Particular solutions in a convex heptagon

The vertices are A(0, 0), B(4, 0), C(9, 2), D(8, 3), E(6, 3), F(1, 2) and G(0, 1), anticlockwise. Enclose the lowest eigenvalues of the continuum −∇² with hard walls.

Bounds are rounded outwards (lower ones down, upper ones up), and the relative error ε is rounded up.

In polar coordinates about a corner, with θ = 0 on the next side and continuous across the polygon, write [ν] = J_ν(1.41r) sin νθ. If ν is a multiple of 180°/angle, this vanishes on both adjacent sides. The sum u of the terms below solves −∇²u = 1.41²u exactly, and is fitted to be small on the walls. Every fit starts from an accurate finite-element estimate of the level.

corner | angle | terms | r, θ at (4, 1.5) | value there
A | 90° | −0.04[2] | 4.272, 20.6° | 0.0065
B | 158.20° | 1.67[1.138] − 0.1[2.276] + 0.65[3.413] | 1.500, 68.2° | 0.8568
C | 66.80° | 0.35[2.695] | 5.025, 50.7° | −0.0625
D | 135° | 0.08[4/3] + 0.03[8/3] | 4.272, 20.6° | −0.0124
E | 168.69° | 0.2[1.067] + 0.22[2.134] | 2.500, 25.6° | 0.0981
F | 146.31° | 0.34[1.230] − 0.22[2.461] | 3.041, 125.5° | 0.0600
G | 135° | −0.24[4/3] + 0.1[8/3] | 4.031, 97.1° | 0.0525

side | u at its midpoint, corner by corner | proved bound on its size along the side
AB | 0.0185 + 0.0122 − 0.0566 + 0.1207 − 0.0897 = 0.0051 | 0.015
BC | −0.0024 + 0.0298 + 0.0471 − 0.0239 − 0.0514 = −0.0008 | 0.011
CD | 0.0037 − 0.0160 − 0.0356 + 0.0161 + 0.0314 = −0.0004 | 0.0072
DE | −0.0054 − 0.0577 + 0.1057 + 0.0014 − 0.0340 = 0.0100 | 0.013
EF | 0.00965 + 0.07339 − 0.09816 − 0.00438 + 0.01953 = 0.00003 | 0.013
FG | −0.0096 − 0.0115 + 0.0338 + 0.0031 − 0.0015 = 0.0143 | 0.017
GA | 0.0033 − 0.0113 − 0.0033 + 0.0224 + 0.0072 = 0.0183 | 0.019

On the disc of radius 1.05 about (4, 1.5), the angular mean of u is 0.999 J₀(1.41r), whose square integrates to 0.999²π×1.05²(J₀² + J₁²), with J₀ = 0.523 and J₁ = 0.555 at the rim. So ‖u‖ ≥ 1.41. Then ε = (wall maximum)√area/‖u‖ ≤ 0.019√17.5/1.41 ≤ 0.057, and Moler–Payne puts a level between 1.41²/(1 ± ε), in [1.88, 2.11]. It is λ₁, since finite elements prove λ₂ ≥ 2.75. Longer sums, with the wavenumber refitted, give:

terms | relative error ε | lower | upper | time
16 | 0.051 | 1.88 | 2.10 | 0.3 s
24 | 0.016 | 1.960 | 2.025 | 0.5 s
32 | 0.00084 | 1.9914 | 1.9948 | 0.5 s
40 | 0.00022 | 1.99264 | 1.99352 | 0.6 s
48 | 2.9×10⁻⁵ | 1.99302 | 1.99314 | 0.8 s

With one corner left out and all 32 terms placed at the others, ε is 0.090 without B (ν = 1.138), 0.030 without F (ν = 1.230), 0.021 without E (ν = 1.067), 0.0075 without G (ν = 4/3), 0.0045 without D (ν = 4/3), 0.00084 without A (ν = 2) and 0.00075 without C (ν = 2.695).

Higher levels are enclosed in the same way, and numbered by finite-element bounds on their neighbours.

level | the one before ≤ | the next ≥ | ε, 48 terms | enclosure
2 | 2.00 | 3.61 | 9.8×10⁻⁵ | 2.78244 to 2.78299
3 | 2.79 | 4.70 | 0.00019 | 3.6628 to 3.6643
4 | 3.67 | 5.95 | 0.00026 | 4.7797 to 4.7823